Hydrogen in a hard sphere with a rhombic field

In atomic units and without spin, H = ½p² − 1/r + 0.03(x² − y²) in the continuum ball r < 6, with ψ = 0 at its wall. Enclose E, the lowest level with L_z ≡ 0 mod 2, odd parity in y and odd parity in z. Levels are counted within that sector.

Bounds are rounded outwards (lower ones and floors down, upper ones up). Gaps come from the printed numbers.

Split off U = 0.03(x² − y²), which is at least −1.08 in the ball. The rest separates, and local energies bound its first levels:
level | orbital (m) | at least | with U = −1.08
1 | 4f (2) | 0.4215 | −0.6585
2 | 6h (2) | 0.9829 | −0.0971
3 | 6h (4) | 0.9829 | −0.0971
4 | 5f (2) | 1.1933 | 0.1133
5 | 8k (2) | 1.6669 | 0.5869
6 | 8k (4) | 1.6669 | 0.5869
7 | 8k (6) | 1.6669 | 0.5869
8 | 7h (2) | 2.0572 | 0.9772

Try f = r³(6 − r)Y(3, 2), where Y(ℓ, m) are normalized spherical harmonics with Condon–Shortley signs, taken real and going as sin mφ.
  (x² − y²)Y(3, 2) = r²[(2√33/33)Y(5, 4)], and ⟨r²⟩ = 270/13.
With ⟨½p²⟩ = 55/72 and ⟨1/r⟩ = 11/48, E ≤ 55/72 − 11/48 ≤ 0.5348, and the variance is 0.3655. Temple's bound E ≥ ⟨H⟩ − variance/(ρ − ⟨H⟩) needs a floor ρ under level 2 but above ⟨H⟩, and −0.0971 is too low.

To raise it, replace U by sU − 1.08(1 − s), so that every level rises with s. A floor ρ for one level then stays valid at larger s. There, each negative root of (H − ρ)v = μ(H − ρ)²v in a basis gives a floor ρ + 1/μ for one of the levels below (Lehmann). With 168 polynomials, and each s chosen beforehand from their Ritz values:
s | floor used | new floors, from level 1 | seconds, given the matrices
0.3 | 0.9772 for level 8 | −0.3401, 0.1908, 0.2529, 0.4393, 0.8593, 0.9077, 0.9573 | 0.009
0.65 | 0.8593 for level 5 | 0.0172, 0.5172, 0.6464, 0.8239 | 0.008
0.8 | 0.8239 for level 4 | 0.1654, 0.6548, 0.8102 | 0.008
0.95 | 0.8102 for level 3 | 0.3105, 0.7914 | 0.008
With ρ = 0.7914 as the floor for level 2, the single function f gives about 0.53472 − 0.3655/0.2567, so E ≥ −0.9. Four orthogonal functions, each normalized, do better:
function | row of H | row of H² | coefficient
r³(6 − r)Y(3, 2) | 0.5347, 0.3614, 0.2264, 0 | 0.65147, 1.55627, 0.45600, 0.27200 | 30
r³(6 − r)(r − 9/2)Y(3, 2) | 0.3614, 1.5949, 0.1178, 0.1785 | 1.55627, 5.86508, 0.58264, 1.08487 | −8
r⁵(6 − r)Y(5, 4) | 0.2264, 0.1178, 1.2500, 0.7152 | 0.45600, 0.58264, 3.08519, 6.21052 | −7
r⁵(6 − r)(r − 39/8)Y(5, 4) | 0, 0.1785, 0.7152, 2.9665 | 0.27200, 1.08487, 6.21052, 21.06700 | 2
That mixture has ⟨H⟩ ≈ 375.3156/1017 ≈ 0.36904, ⟨H²⟩ ≈ 147.88611/1017 ≈ 0.145414 and variance 0.009223, so 0.347 ≤ E ≤ 0.370.

Lehmann's lower bound is Temple's for the best mixture. Here it and Ritz's upper bound use polynomials in r, x, y and z that vanish at the wall, and Δ ≈ 0.479 is the distance to level 2.
degree | functions | Lehmann from 0.7914 | Ritz | gap/Δ | seconds, given the matrices
4 | 1 | −0.9 | 0.6 | 3.1 | 0.003
5 | 2 | 0.31 | 0.43 | 0.25 | 0.003
6 | 5 | 0.334 | 0.383 | 0.10 | 0.003
7 | 8 | 0.352 | 0.364 | 0.025 | 0.003
8 | 14 | 0.3551 | 0.3601 | 0.010 | 0.003
10 | 30 | 0.35785 | 0.35828 | 9.0e-4 | 0.003
12 | 55 | 0.358198 | 0.358212 | 2.9e-5 | 0.004
14 | 91 | 0.35820987 | 0.35821004 | 3.5e-7 | 0.006
The first floor, −0.0971, is below E itself.

The best function has ⟨x² − y²⟩ ≈ −4.35 (f has 0), and its largest weights are 0.8892 on Y(3, 2), 0.1031 on Y(5, 4), 0.0040 on Y(7, 6), 0.0034 on Y(5, 2) and 1.7e-4 on Y(7, 4) (uncertified).

Scaling the applied field:
factor | steps in s | level 2's floor before | after | lower | upper
0.1 | 1 | 0.8749 | 0.9719 | 0.420898 | 0.420899
0.3 | 1 | 0.6589 | 0.9468 | 0.415992 | 0.415993
0.7 | 3 | 0.2269 | 0.8550 | 0.391018 | 0.391019
1 | 4 | −0.0971 | 0.7914 | 0.358209 | 0.358211
1.3 | 8 | −0.4211 | 0.7252 | 0.312441 | 0.312442